The ground-state spin of Cr₆Fe₂ as a pair of butterflies linked at the wing tips

Sites 1, 2, 3, 5, 6, 8 are Cr³⁺ (s = 3/2); sites 4, 7 are Fe³⁺ (s = 5/2). H = Σ J Sᵢ·Sⱼ over 12 bonds (model values, cm⁻¹):
J = 12 on 1–2, 5–6
J = 10 on 1–4, 2–4, 3–7, 4–8, 5–7, 6–7
J = 4 on 1–3, 2–3, 5–8, 6–8
Without diagonalizing, which total spin from 0 to 14 has the least energy E(S)? M is the total Sᶻ.

Bounds are rounded outwards (lower ones down, upper ones up) unless marked “about”. Differences and the percentage come from the printed bounds.

Lieb–Mattis fails on the loop 1–2–3–1, with its 3 antiferromagnetic bonds. A best collinear state turns 3, 4, 5, 6 down and frustrates 1–2, 5–6, for an energy −315 + 2×54 = −207 and |M| = 0.

S(A) sums the spins on the sites A, and a ⊗ b → c gives the sizes of two spins and of their sum. In a coupled state Sᵢ acts as gᵢS(A) (projection theorem), with g = 1 at first. Joining A to B adds the energy K times the product S(A)·S(B), where K = Σ J gᵢgⱼ over the bonds between them:
  S₁ with S₂, 3/2 ⊗ 3/2 → 2: product (6 − 3.75 − 3.75)/2 = −0.75, K = 12, energy −9; g scales by 1/2 and 1/2.
  S₅ with S₆, 3/2 ⊗ 3/2 → 2: product (6 − 3.75 − 3.75)/2 = −0.75, K = 12, energy −9; g scales by 1/2 and 1/2.
  S(1,2) with S₈, 2 ⊗ 3/2 → 7/2: product (15.75 − 6 − 3.75)/2 = 3, K = 0, energy 0; g scales by (6 + 3)/15.75 = 4/7 and 3/7.
  S₃ with S(5,6), 3/2 ⊗ 2 → 7/2: product (15.75 − 3.75 − 6)/2 = 3, K = 0, energy 0; g scales by (3.75 + 3)/15.75 = 3/7 and 4/7.
  S(3,5,6) with S₇, 7/2 ⊗ 5/2 → 1: product (2 − 15.75 − 8.75)/2 = −11.25, K = 10×(3/7) + 2×10×(2/7) = 10, energy −112.5; g scales by (15.75 − 11.25)/2 = 9/4 and −5/4.
  S(1,2,8) with S₄, 7/2 ⊗ 5/2 → 1: product (2 − 15.75 − 8.75)/2 = −11.25, K = 2×10×(2/7) + 10×(3/7) = 10, energy −112.5; g scales by (15.75 − 11.25)/2 = 9/4 and −5/4.
  S(1,2,4,8) with S(3,5,6,7), 1 ⊗ 1 → 0: product (0 − 2 − 2)/2 = −2, K = 4×4×(9/14)×(27/28) = 486/49, energy −972/49.
So min E ≤ −2×9 − 2×112.5 − 972/49 = −12879/49, with S = 0. A matrix-product state certifies E(0) ≤ −265.09. Any sector with a lower bound above that is out.

Split H − 23M into solvable pieces, whose minima add up to a lower bound. M′ is a piece's own M:
  6 S₃·S₇ − 7M′ is least at 3/2 ⊗ 5/2 → 1: 6×(−5.25) − 7×1 = −38.5; likewise S₄·S₈
  2 S₄·S(1,8) − 3M′ is least at 5/2 ⊗ 3 → 1/2: 2×(−10) − 3×(1/2) = −21.5; likewise S₄·S(2,8), S₇·S(3,5) and S₇·S(3,6)
  2 S(1,2,3)² − 10M′ is least at spin 3/2: 2×3.75 − 10×(3/2) = −7.5; likewise S(5,6,8)²
  4 S(1,2,4)² − 10M′ is least at spin 1/2: 4×0.75 − 10×(1/2) = −2; likewise S(5,6,7)²
Bonds in several pieces get their full J: 8 + 4 = 12 on 1–2; 8 + 2 = 10 on 1–4; 6 + 2×2 = 10 on 3–7 (and bonds equivalent by symmetry). The pieces' fields total 2×10 + 3 = 23 on 1, 2, 5, 6; 10 + 7 + 2×3 = 23 on 3, 4, 7, 8. Subtract the squares' s(s+1) terms, 175. The sum is −2×38.5 − 4×21.5 − 2×7.5 − 2×2 − 175 = −357, so at M = S, E(S) ≥ −357 + 23S. That reaches −265.09 at S ≈ 3.996, and excludes S ≥ 4.

A moment bound minimizes ⟨H⟩ requiring only ⟨O†O⟩ ≥ 0 for spin polynomials O of a given degree (at degree 3, scalars and vectors on connected sites), and that S² acts as S(S+1) in the moments used. Optimality adds two facts about a sector's lowest state: ⟨[H, Sᵢ·Sⱼ×Sₖ]⟩ = 0, and ⟨[O, [H, O]]⟩ ≥ 0 for O = Σ c Sᵢ·Sⱼ. Certified bounds on E(S) (costs are for S = 0), with a dash where one wasn't run:
S | multiplets | degree 1 (10 moments, <0.1 s) ≥ | degree 2 (109, <0.1 s) ≥ | + optimality (109, 0.2 s) ≥ | + degree 3 (400, 0.5 s) ≥ | trial ≤
0 | 524 | −320.67 | −266.29 | −266.20 | −265.93 | −265.09
1 | 1475 | −315.93 | −261.42 | −261.33 | −260.92 | −259.62
2 | 2165 | −306.43 | −251.59 | – | – | –
3 | 2500 | −292.11 | −236.75 | – | – | –
4 | 2476 | −272.93 | −216.60 | – | – | –
The spins not listed are already excluded.

Degree 1 removes none; degree 2 removes S = 1, 2 and 3. E(0) is enclosed to 0.84 cm⁻¹ (0.32% of 265.09). So the ground state has S = 0, as the collinear state suggests. The lowest level of another spin lies between −260.92 + 265.09 = 4.17 and −259.62 + 265.93 = 6.31 cm⁻¹ higher. In H − hM, no higher spin crosses before h = 4.17 cm⁻¹, about 4.5 T at g = 2 (0.9337 cm⁻¹ per tesla).

Uncertified, symmetrized ⟨Sᵢ·Sⱼ⟩ at S = 0 in the last relaxation (trial state in brackets), for one bond of each symmetry class: −0.09 (−0.75) on 1–2, −1.75 (−1.50) on 1–3, −3.57 (−3.21) on 1–4, −4.64 (−4.74) on 3–7.